Bose–Bose mixture on the Cairo pentagonal lattice at filling 1 + 1

Each site of the infinite Cairo pentagonal lattice holds any number of bosons a and b, with n = n_a + n_b. An A site (1/3 of all) has 4 AB bonds, and a B site has 2 AB bonds and 1 BB bond.
H = −Σ_AB K_ij − Σ_BB K_ij + Σ u_i, with K_ij = a_i†a_j + b_i†b_j + h.c. and u = 5n_a(n_a − 1) + 5n_b(n_b − 1) − (5/2)n_a n_b.
Bound e, the lowest energy per site at mean density ⟨n_a⟩ = 1 and ⟨n_b⟩ = 1.

Bounds and percentage ranges are rounded outwards (lower ends down, upper ends up), and the tail's coefficients down. Gaps and other percentages come from the printed numbers.

Anderson's bound writes H as a sum of overlapping cluster Hamiltonians h, each at least its lowest level. A chemical potential handles the density: replacing u by v = u − 2n shifts e by −4. Each h conserves N = Σ n, so small N can be diagonalized (levels at or near the minimum are rounded down, to certified floors). For the tail of large N, h is bounded by a sum of one-site floors, since ±K_ij ≤ n_i + n_j, and minimizing over the composition gives u ≥ (15/8)n² − 5n.
An AB bond, from A to B, has h = −K₁₂ + ¼v₁ + (1/3)v₂. For N = 0…8 the lowest levels, with their (N_a, N_b), are 0, −1.587 (1, 0), −3.59 (1, 1), −4.531 (2, 1), −5.8375 (2, 2), −5.608 (3, 2), −5.74 (3, 3), −4.551 (4, 3), −3.721 (4, 4). For whole n the floor is 0.46875n² − 2.75n ≥ 2n − 12.032 on A and 0.625n² − (10/3)n ≥ 2n − 34/3 on B, so h ≥ 2N − 23.366, which is at least −5.366 from N = 9 on.
A BB bond has h = −K₁₂ + (1/3)(v₁ + v₂). For N = 0…8 the lowest levels, with their (N_a, N_b), are 0, −1.667 (1, 0), −3.793 (1, 1), −4.79 (2, 1), −6.2178 (2, 2), −5.79 (3, 2), −5.787 (3, 3), −4.283 (4, 3), −3.198 (4, 4). For whole n the floor is 0.625n² − (10/3)n ≥ 2n − 34/3 on each end, so h ≥ 2N − 68/3, which is at least −4.6667 from N = 9 on.
So e ≥ 4 + 4/3 × (−5.8375) + 1/3 × (−6.2178) ≥ −5.856.

Trial states bound e from above. The best Gutzwiller product of one-site states that was found has probabilities P(0), P(1), … ≈ 0.032, 0.199, 0.501, 0.220, 0.044, 0.004, <0.001, … with |⟨a⟩| = 0.85 and |⟨b⟩| = 0.85 on A, and 0.031, 0.204, 0.557, 0.180, 0.026, 0.002, <0.001, … with |⟨a⟩| = 0.78 and |⟨b⟩| = 0.78 on B. From its unrounded amplitudes, on-site energy 0.452 and hopping −4.356 give e ≤ −3.904. Products of clusters of 2 sites, holding 1/4 of the AB bonds and 1/2 of the BB bonds, give −3.984.

In the table, a cluster's bonds first have equal weights within a class, each with its share of its ends. Then each u, n_a, n_b and bond gets its own weight. The chemical potential is optimized for every entry. Sectors up to the listed N (lower for a row's smaller clusters) are certified one by one, on symmetric states, which hold the lowest level by Perron–Frobenius. Gaps from the reweighted bounds to −3.984 are relative to T = 4.36, the size of the hopping energy in the cluster product.
clusters | sites | N ≤ | states in the largest sector | e ≥ (equal) | e ≥ (reweighted) | gap | seconds
bonds | 2, 2 | 18 | 100 | −5.856 | −5.853 | 43% | 2
pairs of adjacent bonds of one class + BB bonds | 3, 3, 2 | 14 | 656 | −5.367 | −5.291 | 30% | 6

Once averaged over the lattice's symmetries, a state has the same ⟨n⟩, ⟨u⟩ and ⟨K⟩ throughout each class, and reweighting exploits that. The optimum of the equally weighted pairs of adjacent bonds of one class + BB bonds has these uncertified averages:
part | averages | its best share of the class's u or K
α: 1 A site of degree 2 | ⟨n⟩ = 2.06, ⟨u⟩ = 0.33 | 0.48
β: 2 B sites of degree 1 | ⟨n⟩ = 1.97, ⟨u⟩ = −0.74 | 0.10
2 AB bonds α–β | ⟨K⟩ = 3.00 | 0.28
γ: 1 B site of degree 2 | ⟨n⟩ = 1.97, ⟨u⟩ = −0.13 | 0.62
δ: 2 A sites of degree 1 | ⟨n⟩ = 2.01, ⟨u⟩ = −0.52 | 0.52
2 AB bonds γ–δ | ⟨K⟩ = 2.94 | 0.72
ε: 2 B sites of degree 1 | ⟨n⟩ = 2.00, ⟨u⟩ = −0.69 | 0.28
1 BB bond ε–ε | ⟨K⟩ = 3.09 | 1.00
After reweighting, ⟨u⟩ = −0.33 on A sites, ⟨u⟩ = −0.33 on B sites, ⟨K⟩ = 2.89 on AB bonds and ⟨K⟩ = 3.31 on BB bonds. Leaving the weights of n, of u or of the bonds unoptimized gives −5.312, −5.363 or −5.303. With all weights free, also making equivalent sites agree on every P(n) up to n = 5 gives −5.288. Thus −5.288 ≤ e ≤ −3.984, and the Gutzwiller bound is too high by 1.8% to 32% of T.

With the hopping scaled by s, using reweighted bonds:
s | e ≥ | Gutzwiller e ≤
1/4 | −2.771 | −2.499
1/2 | −3.514 | −2.499
3/4 | −4.583 | −2.949
5/4 | −7.244 | −5.079
3/2 | −8.711 | −6.378
2 | −11.775 | −9.186
As e is concave in s, the true hopping energy at s = 1 is at least (−11.775 + 3.984)/1 = −7.791 and at most (−3.984 + 2.771)/0.75 < −1.617.